Moment hierarchy for the transverse-field Ising ferromagnet on the bond-decorated hyperoctagon lattice, h = 1.5

Spins 1/2 with Pauli matrices X, Y, Z sit on the infinite hyperoctagon lattice with an extra site on every bond. Its 3D cell has ten sites (A1 to A4, B1 to B6), and B5(0,1,0) is B5 shifted by (0,1,0) cells. Each cell's twelve bonds are equivalent, with J = −1: A1–B1, A1–B5(0,1,0), A1–B6, A2–B1, A2–B2, A2–B3, A3–B2, A3–B4, A3–B5, A4–B3, A4–B4(−1,0,0), A4–B6(0,0,1).
H = Σ J ZᵢZⱼ − h Σ Xᵢ counts each bond once, with h = 1.5. Bound the ground-state energy per site, e.

Bounds and proved ranges are rounded outwards (lower ends down, upper ends up), and a tiny safety margin can shift even round values. Gaps and percentages come from the printed numbers.

Let z be the mean of ⟨ZZ⟩ over the bonds and x(A), x(B) those of ⟨X⟩ over each letter's sites. Then e = −1.2 z − 0.6 x(A) − 0.9 x(B). Squares give a first bound. Products are symmetrized, so that anticommuting strings cancel, and a string outside H is bounded by ±1.
Call A1 site 0 and B1, B6, B5(0,1,0) sites 1 to 3, with T₁ = Z₀Z₁+Z₀Z₂+Z₀Z₃ and T₂ = X₀. For V = −1.28 + 0.27 T₁ + T₂,
  0 ≤ V² = 1.6384 − 0.6912 T₁ − 2.56 T₂ + 0.0729 T₁² + 0.54 T₁T₂ + T₂².
On average T₁ = 3z, T₂ = x(A), T₁² ≤ 9, T₁T₂ = 0 and T₂² = 1, so −2.0736 z − 2.56 x(A) ≥ −3.2945.
Call B1 site 0 and A1, A2 sites 1 to 2, with T₁ = Z₀Z₁+Z₀Z₂ and T₂ = X₀. For V = −1.28 + 0.4 T₁ + T₂,
  0 ≤ V² = 1.6384 − 1.024 T₁ − 2.56 T₂ + 0.16 T₁² + 0.8 T₁T₂ + T₂².
On average T₁ = 2z, T₂ = x(B), T₁² ≤ 4, T₁T₂ = 0 and T₂² = 1, so −2.048 z − 2.56 x(B) ≥ −3.2784.
Multiplying by 0.2315 and 0.3516 and adding gives e ≥ −1.91537 + R, with the remainder R = 0.00012 z − 0.00736 x(A) + 0.0001 x(B) (rounded away from zero). Since z ≥ −1, x(A) ≤ 1 and x(B) ≥ −1, R ≥ −0.00758. So e ≥ −1.9230.

Any state bounds e from above. These repeat a unit along the given cell vectors, perhaps with commuting or disjoint gates on top, so that interval arithmetic can evaluate them on the infinite lattice.
optimized unit | repeated by | e ≤
ten unentangled spins | (1,0,0) (0,1,0) (0,0,1) | −1.6770
ten spins with 12 commuting gates exp(−iθSᶻSᶻ), one a bond, in local axes | (1,0,0) (0,1,0) (0,0,1) | −1.7077
one 10-site cluster | (1,0,0) (0,1,0) (0,0,1) | −1.7016
one 13-site and one 7-site cluster joined by five 4-site gates | (1,1,0) (1,0,1) (0,1,1) | −1.7166

The matrix ⟨P†Q⟩ over any list of operators is positive semidefinite in every state. A ground state averaged over symmetries keeps its energy, so entries can be equated under translations and 24 point operations, and many vanish or coincide by spin symmetries and time reversal. Optimizing over the remaining entries, or moments, is a semidefinite program, whose dual certificate is verified in interval arithmetic. Lists are centred on A1 and B1, with 1 included, and reach is the sum of an operator's sites' distances from the centre, in bonds. For example, with A1, B1, B6, B5(0,1,0) as sites 0 to 3, the matrix's real part includes
P \ Q | Z₀ | Z₁ | Z₂ | Z₃ | iY₀
Z₀ | 1 | z | z | z | x(A)
Z₁ | z | 1 | ⟨Z₁Z₂⟩ | ⟨Z₁Z₂⟩ | 0
Z₂ | z | ⟨Z₁Z₂⟩ | 1 | ⟨Z₁Z₂⟩ | 0
Z₃ | z | ⟨Z₁Z₂⟩ | ⟨Z₁Z₂⟩ | 1 | 0
iY₀ | x(A) | 0 | 0 | 0 | 1

rung | operators added (how many at each centre) | moments | e ≥ | relative gap to −1.7166 | uncertified z, x(A), x(B) | seconds
1 | X, Y, Z to reach 1 (12+9); H's own bond strings to reach 1 (3+2) | 13 | −1.8143 | 5.7% | 0.58, 0.70, 0.77 | <0.1
2 | X, Y, Z to reach 5 (93+81); H's own bond strings to reach 9 (30+26) | 280 | −1.7536 | 2.2% | 0.55, 0.68, 0.75 | 0.2
3 | other Pauli strings on bonds to reach 3 (48+48) | 524 | −1.7306 | 0.82% | 0.50, 0.71, 0.78 | 0.4
4 | products of spins two steps apart to reach 2 (54+45) | 869 | −1.7278 | 0.65% | 0.50, 0.71, 0.78 | 0.9
5 | three-spin products to reach 2 (81+27) | 1323 | −1.7262 | 0.56% | 0.49, 0.72, 0.79 | 3
6 | X, Y, Z to reach 7 (201+177); H's own bond strings to reach 11 (42+42); other Pauli strings on bonds to reach 5 (96+80); three-spin products to reach 5 (162+189) | 4344 | −1.7230 | 0.37% | 0.49, 0.72, 0.79 | 31
Three-spin products live on connected triples.

Starting from rung 5's −1.7262, each group of operators is either dropped or extended by one shell, and the extensions' gains were used to choose rung 6:
operators | e ≥ if dropped | next reach (how many) | moments | e ≥ if extended
X, Y, Z | −1.7415 | 6 (129+129) | 1808 | −1.7249
H's own bond strings | −1.7263 | 11 (42+42) | 1515 | −1.7262
other Pauli strings on bonds | −1.7276 | 5 (96+80) | 1743 | −1.7256
products of spins two steps apart | −1.7270 | 4 (108+99) | 1791 | −1.7259
three-spin products | −1.7278 | 3 (162+135) | 1631 | −1.7256
Dropping X, Y, Z costs most, 0.0153 or 159% of that rung's gap. Of the extensions that were run, that of X, Y, Z gains most, 0.0013 or 14% of that rung's gap. Adding other Pauli strings on bonds gained 0.023 at first, but only 0.0014 of that is lost by dropping them now.

Rung 6 raises the −1.9230 worked out above to −1.7230, with a separate certificate that isn't printed. So −1.7230 ≤ e ≤ −1.7166, which is 0.0396 to 0.0460 below the unentangled state's −1.6770. Quantum Monte Carlo on 640 sites at temperature 1/10 gives an uncertified −1.7181 ± 0.0004. Minimizing and maximizing a mean under rung 5 and e ≤ −1.7166 bounds it too.
symmetry-averaged mean | rung 6, uncertified | best trial state | proved range
z | 0.485 | 0.492 | 0.355 to 0.619
x(A) | 0.719 | 0.707 | 0.579 to 0.836
x(B) | 0.788 | 0.780 | 0.678 to 0.881
ZZ on A1–A2 (2 steps) | 0.409 | not run | 0.190 to 0.633
ZZ on A1–B2 (3 steps) | 0.330 | not run | 0.119 to 0.548
ZZ on A1–A3 (4 steps) | 0.344 | not run | 0.078 to 0.614

At other values of h, rung 5 and a state with commuting gates, its repeating unit and angles chosen afresh for each row, give these bounds, beside the rung's uncertified means:
h | e ≥ | e ≤ | relative gap | z | x(A) | x(B) | ZZ on A1–A2
0 | −1.2001 | −1.1999 | 0.017% | 1.00 | 0.00 | 0.00 | 1.00
0.5 | −1.2545 | −1.2543 | 0.016% | 0.95 | 0.17 | 0.25 | 0.97
1 | −1.4230 | −1.4199 | 0.22% | 0.80 | 0.40 | 0.51 | 0.83
2 | −2.1558 | −2.1425 | 0.62% | 0.27 | 0.90 | 0.93 | 0.12
2.5 | −2.6227 | −2.6160 | 0.26% | 0.21 | 0.94 | 0.96 | 0.07
3.5 | −3.5867 | −3.5842 | 0.070% | 0.15 | 0.97 | 0.98 | 0.03